Bounds from concavity in the periodic Anderson model on the zigzag ladder at n = 2

Spin-½ electrons move on an infinite one-dimensional lattice. Each site i also has a second orbital, labelled i′. The bonds are of two types:
  α (first neighbours): j–(j+1), with t = 1
  β (second neighbours): j–(j+2), with t = 0.3
Each site has four bonds.

  H = −Σ_bonds t T_ij + Σ_sites [U₂ d_i′ + ε′ n_i′ − v T_ii′],

with T_ij = Σ_σ (c†_iσ c_jσ + h.c.), n_i = n_i↑ + n_i↓ and d_i = n_i↑ n_i↓. Here U₂ = 8, ε′ = −4 and v = 2. There are n = 2 electrons per site, and e is the ground-state energy per site. What do energy bounds at other values of v prove about w = ⟨∂H/∂v⟩ per site, in any ground state at v = 2?

Bounds on e and w are rounded outwards (lower ones down, upper ones up), and a tiny safety margin can shift even round values. Gaps come from the printed numbers.

Here w = −⟨T_ii′⟩, averaged over equivalent terms. The ground state at v = 2 is a trial state at any other v, so e(v) ≤ e(2) + (v − 2)w. A lower bound at a larger v therefore limits w from below, and one at a smaller v from above.

Lower bounds come from Anderson's argument. In a symmetry-averaged state equivalent terms have equal means, so one cell of H − μ Σ (n_i + n_i′) has the same mean as any cluster operator h with the same total coefficient for each type of term. That mean is at least the lowest level of h over all particle numbers, or the sum of these if several clusters share h. The coefficients are optimized on the sites 0 1 (I) and 0 2 (II), and then on 0 1 2 3, there with T_ij and S_i·S_j allowed on further pairs (S_i the spin at i), in 8 s a point. Upper bounds are from matrix-product states of bond dimension up to 56. The gap between the two is given relative to the energy that the upper bound gains over uncorrelated sites, filled at random so as to minimize just the on-site terms.

At v = 2, with sites numbered from 1 as listed, the coefficients on two sites, at μ = −0.16, round to
  h on I = −1.54(T_11′ + T_22′)/2 − T_12 + 6.15(d_1′ + d_2′)/2 − 2.62(n_1′ + n_2′)/2 + 0.46(n_1 + n_2)/2.
  h on II = −0.46(T_11′ + T_22′)/2 − 0.3 T_12 + 1.85(d_1′ + d_2′)/2 − 1.22(n_1′ + n_2′)/2 − 0.3(n_1 + n_2)/2.
With 0, 1, 2, … electrons the lowest levels are about 0.00, −1.86, −3.55, −4.55, −4.855, −4.09, −2.63, −0.48, 1.83 on I; 0.00, −0.77, −1.50, −2.02, −2.326, −2.315, −2.10, −1.67, −1.19 on II. The proved minima give e ≥ −4.8549 − 2.3258 − 0.16 × 2 = −7.5007.

At v = 4, the coefficients on two sites, at μ = 0, round to
  h on I = −3.08(T_11′ + T_22′)/2 − T_12 + 6.15(d_1′ + d_2′)/2 − 2.54(n_1′ + n_2′)/2 + 0.54(n_1 + n_2)/2.
  h on II = −0.92(T_11′ + T_22′)/2 − 0.3 T_12 + 1.85(d_1′ + d_2′)/2 − 1.46(n_1′ + n_2′)/2 − 0.54(n_1 + n_2)/2.
The levels are about 0.00, −2.56, −4.92, −6.36, −7.149, −5.82, −3.84, −0.95, 2.15 on I; 0.00, −1.12, −2.17, −2.95, −3.536, −3.491, −3.25, −2.73, −2.15 on II. The proved minima give e ≥ −7.1489 − 3.5365 = −10.6854. Keeping more decimals of the minima gives −10.6853.

The table's other lower bounds, including all those on 4 sites, come from separate certificates that are not shown. Unless stated otherwise, what follows uses the better lower bound in each row.
v | lower bound, 2 sites | lower bound, 4 sites | upper bound | uncorrelated sites | gap
0 | −6.6001 | −5.4143 | – | – | –
0.5 | −6.6390 | −5.4634 | – | – | –
1 | −6.7700 | −5.6467 | −5.5452 | −4.8284 | 14%
1.5 | −7.0381 | −6.0948 | – | – | –
2 | −7.5007 | −6.8075 | −6.7835 | −6.4721 | 7.7%
3 | −8.9370 | −8.5326 | – | – | –
4 | −10.6853 | −10.3984 | −10.3870 | −10.2462 | 8.1%
6 | −14.4510 | −14.2652 | – | – | –
8 | −18.3372 | −18.1989 | – | – | –

The chords from v = 2 are:
  to 0: w ≤ (−6.7835 + 5.4143)/2 ≤ −0.684
  to 0.5: w ≤ (−6.7835 + 5.4634)/1.5 ≤ −0.880
  to 1: w ≤ (−6.7835 + 5.6467) ≤ −1.136
  to 1.5: w ≤ (−6.7835 + 6.0948)/0.5 ≤ −1.377
  to 3: w ≥ (−8.5326 + 6.7835) ≥ −1.750
  to 4: w ≥ (−10.3984 + 6.7835)/2 ≥ −1.808
  to 6: w ≥ (−14.2652 + 6.7835)/4 ≥ −1.871
  to 8: w ≥ (−18.1989 + 6.7835)/6 ≥ −1.903
So −1.750 ≤ w ≤ −1.377, from v = 3 and 1.5. The trial state has −1.595 (uncertified). With two sites the range is −1.917 to −0.096.

At v = 1 the best chords go to 1.5 and 0.5: w ≥ (−6.0948 + 5.5452)/0.5 ≥ −1.100 and w ≤ (−5.5452 + 5.4634)/0.5 ≤ −0.163, against −0.718 in the trial state.
At v = 4 the best chords go to 6 and 3: w ≥ (−14.2652 + 10.3870)/2 ≥ −1.940 and w ≤ (−10.3870 + 8.5326) ≤ −1.854, against −1.903 in the trial state.
Thus w falls by at least 0.754 from v = 1 to 4. Concavity also fills in the table: e(2.5) is at least the average of −6.8075 and −8.5326, so at least −7.6701, and at most −6.7835 + 0.5 × (−1.377) ≤ −7.4720.